Weighted clusters for a Kitaev–Heisenberg–Γ-type model on the martini lattice, K = (−1, −1), J = 1, Γ = 1

Spins 1/2 with Pauli matrices σ = (X, Y, Z) sit on the infinite martini lattice (a honeycomb lattice with every other site replaced by a triangle). Its 2D cell has four sites (A1 to A3, B), and B(−1,0) is B shifted by (−1,0) cells. Each cell's six bonds form two symmetry classes:
class 1, K₁ = −1: x-bond A1–A3; y-bond A1–A2; z-bond A2–A3 (making triangles)
class 2, K₂ = −1: x-bond A2–B; y-bond A3–B(−1,0); z-bond A1–B(0,−1) (making three-arm stars)
H = Σ K σᵞᵢσᵞⱼ + J Σ σᵢ·σⱼ + Γ Σ (σᵅᵢσᵝⱼ + σᵝᵢσᵅⱼ) counts each bond once, with J = 1 and Γ = 1. Here γ is the bond's own axis, and α and β are the other two. Bound the ground-state energy per site, e.

Bounds are rounded outwards (lower ones down, upper ones up). Unless stated otherwise, gaps and percentages come from the printed numbers.

Let k₁, k₂ be the means of ⟨σᵞσᵞ⟩ over each class, c₁, c₂ those of ⟨σ·σ⟩ over each class and g₁, g₂ those of ⟨σᵅσᵝ + σᵝσᵅ⟩ over each class. Then e = −0.75 k₁ − 0.75 k₂ + 0.75 c₁ + 0.75 c₂ + 0.75 g₁ + 0.75 g₂. A symmetry that permutes the bonds' axes permutes X, Y and Z with them, by a rotation that includes time reversal if the permutation is odd. One bond is diagonal in Bell states, with levels −2, 2, −2, 2. Term by term, e ≥ −(3/2) × 2 = −3.0000.

Any state bounds e from above. These repeat a unit along the given cell vectors, perhaps with commuting or disjoint gates on top, so that interval arithmetic can evaluate them on the infinite lattice.
optimized unit | repeated by | e ≤
eight unentangled spins | (1,0) (1,−2) | −1.6398
eight spins with 12 commuting gates exp(−iθSᶻSᶻ), one a bond, in local axes | (1,0) (1,−2) | −1.7741
one 16-site cluster | (2,0) (0,2) | −1.7820
one 16-site cluster joined by three 4-site gates | (2,0) (0,2) | −1.7953

For Anderson's cluster bound, spread one cell's total couplings, −3 for k₁, −3 for k₂, 3 for c₁, 3 for c₂, 3 for g₁ and 3 for g₂, over the matching terms in a cluster, to make an operator W. Averaged over its symmetry copies, ⟨W⟩ = 4e in the ground state, so e ≥ λ/4 for its lowest eigenvalue λ. The weights can be tuned, and other terms added with weights that cancel over equivalent places, since neither changes that average. These are four of 27 clusters tried with tuned weights, each the best trade-off of bound and simplicity in its size range, except III, picked as a weaker contrast:
I, a class-1 triangle with its three neighbours: A1, A2, A3, B, B(−1,0), B(0,−1)
II, A1 with its three neighbours and four further sites: A1, B(0,−1), A2, A3, A2(0,−1), A3(1,−1), B, B(−1,0)
III, A1 with its three neighbours and four further sites: A1, B(0,−1), A2, A3, A2(0,−1), A3(1,−1), A1(0,−1), A1(1,−1)
IV, A1 with its three neighbours and six further sites: A1, B(0,−1), A2, A3, A2(0,−1), A3(1,−1), B, B(−1,0), A2(−1,0), A3(1,0)

The table has certified lower bounds on e, with the number of free weights in brackets. The gap is from a row's best bound to the best trial state's energy, relative to that energy's magnitude, 1.7953.
cluster | sites | bonds by class | equal weights | tuned weights | added pair terms | added four-site terms | gap | seconds
I | 6 | 3+3 | −1.9757 | none free | none free | none free | 10% | <0.1
II | 8 | 3+5 | −1.9688 | −1.9271 (9) | −1.8436 (69) | not run | 2.7% | 8
III | 8 | 5+3 | −2.1676 | −2.0548 (9) | −1.8611 (72) | not run | 3.7% | 9
IV | 10 | 3+7 | −2.0212 | −1.9220 (12) | not run | not run | 7.1% | 7
On II, tuned weights close 24% of the gap from −1.9688 and added pair terms 48%.

Number the sites of II from 1 to 8. Each row's terms share its weight evenly.
for | terms | equal weight | mean in a ground state of that W | tuned weight
k₁ | 1–3, 1–4 | −2 | 0.466 | −2.055
k₁ | 3–4 | −1 | −0.129 | −0.945
k₂ | 1–2 | −0.6 | −0.078 | −1.508
k₂ | 2–5, 2–6 | −1.2 | 0.000 | −0.611
k₂ | 3–7, 4–8 | −1.2 | 0.000 | −0.881
c₁ | 1–3, 1–4 | 2 | 0.127 | 2.059
c₁ | 3–4 | 1 | −0.928 | 0.941
c₂ | 1–2 | 0.6 | −0.603 | 1.154
c₂ | 2–5, 2–6 | 1.2 | −0.835 | 0.711
c₂ | 3–7, 4–8 | 1.2 | −0.750 | 1.135
g₁ | 1–3, 1–4 | 2 | −0.706 | 2.028
g₁ | 3–4 | 1 | −0.565 | 0.972
g₂ | 1–2 | 0.6 | −0.499 | 0.861
g₂ | 2–5, 2–6 | 1.2 | −0.835 | 0.79
g₂ | 3–7, 4–8 | 1.2 | −0.750 | 1.349
Equal weights let c₁ be −0.928 on 3–4 but 0.127 on the equivalent 1–3. Tuning gives these two terms the weights 0.94 and 1.0, and both means become −0.247 in a mixture of the tuned W's lowest states. With these rounded weights, interval Cholesky factorization proves W ≥ −7.7085, so e ≥ −1.9272. The table's −1.9271 comes from a separate certificate, with the weights tuned to seven decimals.

That optimum still tells apart operators that the lattice makes equivalent. Added terms equalize the sets (a), (b) and (c) in turn, each the best of up to four tried, using ten of the 60 further free weights.
set | added terms | mean just before its turn | weight
(a) | X₁Z₂, Y₁Z₂ | −0.170 | 0.188
(a) | X₂Y₅, Y₂X₆ | −0.413 | −0.56
(a) | X₂Z₅, Y₂Z₆ | −0.429 | −0.49
(a) | X₄Y₈, Y₃X₇ | 0.342 | 0.465
(a) | Z₃X₇, Z₄Y₈ | −0.380 | 0.397
(b) | Z₁X₂, Z₁Y₂ | −0.129 | 0.03
(b) | X₂Y₆, Y₂X₅ | −0.066 | 0.131
(b) | Z₂X₅, Z₂Y₆ | −0.102 | 0.101
(b) | X₃Y₇, Y₄X₈ | −0.146 | −0.096
(b) | X₃Z₇, Y₄Z₈ | −0.163 | −0.166
(c) | X₁Y₅, Y₁X₆ | 0.165 | −0.108
(c) | X₁Z₆, Y₁Z₅ | 0.221 | 0.086
(c) | Z₅X₆, Y₅Z₆ | 0.270 | 0.022
The 15 earlier weights are now −2.285, −0.715, −1.279, −0.967, −0.754, 2.166, 0.834, 1.197, 0.885, 0.918, 2.001, 0.999, 1.047, 0.865, 1.088. With this rounding, W ≥ −7.4161, so e ≥ −1.8541, a gain of 0.0731. With unrounded weights, the three steps bring 96%, 3% and 1% of the gain. The table's −1.8436 comes from a separate certificate, with all 69 free weights tuned to seven decimals.

The best lower bound is the table's entry for II with added pair terms, whose certificate isn't printed. So −1.8436 ≤ e ≤ −1.7953, which is 0.1555 to 0.2038 below the unentangled state's −1.6398. Diagonalizing 16 sites with periods (2,0) (0,2) gives an uncertified −1.7969.
uncertified mean | optimum of cluster II | best trial state | difference × coefficient in e
k₁ | 0.2487 | 0.2208 | 0.0209
k₂ | −0.2600 | −0.1438 | −0.0872
c₁ | −0.2214 | −0.2348 | −0.0101
c₂ | −1.1125 | −0.8275 | 0.2138
g₁ | −0.6393 | −0.6110 | 0.0212
g₂ | −0.4960 | −0.6434 | −0.1106
The last column adds up to 0.0480, which differs from cluster II's gap of 0.0483 owing to rounding.

Retuning cluster II, without added terms, at other values of Γ gives these bounds, beside some of its uncertified means:
Γ | e ≥ | g₁ | g₂
0.25 | −1.4367 | −0.29 | −0.11
0.5 | −1.5430 | −0.45 | −0.27
0.75 | −1.7064 | −0.55 | −0.47
1.25 | −2.2011 | −0.67 | −0.88
1.5 | −2.5041 | −0.71 | −0.95
2 | −3.1550 | −0.77 | −1.02
Used as a trial state at another Γ, the original ground state has energy e + (0.75 g₁ + 0.75 g₂)(Γ − 1), which can't be below that row's bound. Since e ≤ −1.7953, Γ = 2 gives 0.75 g₁ + 0.75 g₂ ≥ (−3.1550 + 1.7953)/1 ≥ −1.360 and Γ = 0.5 gives 0.75 g₁ + 0.75 g₂ ≤ (−1.5430 + 1.7953)/(−0.5) ≤ −0.504.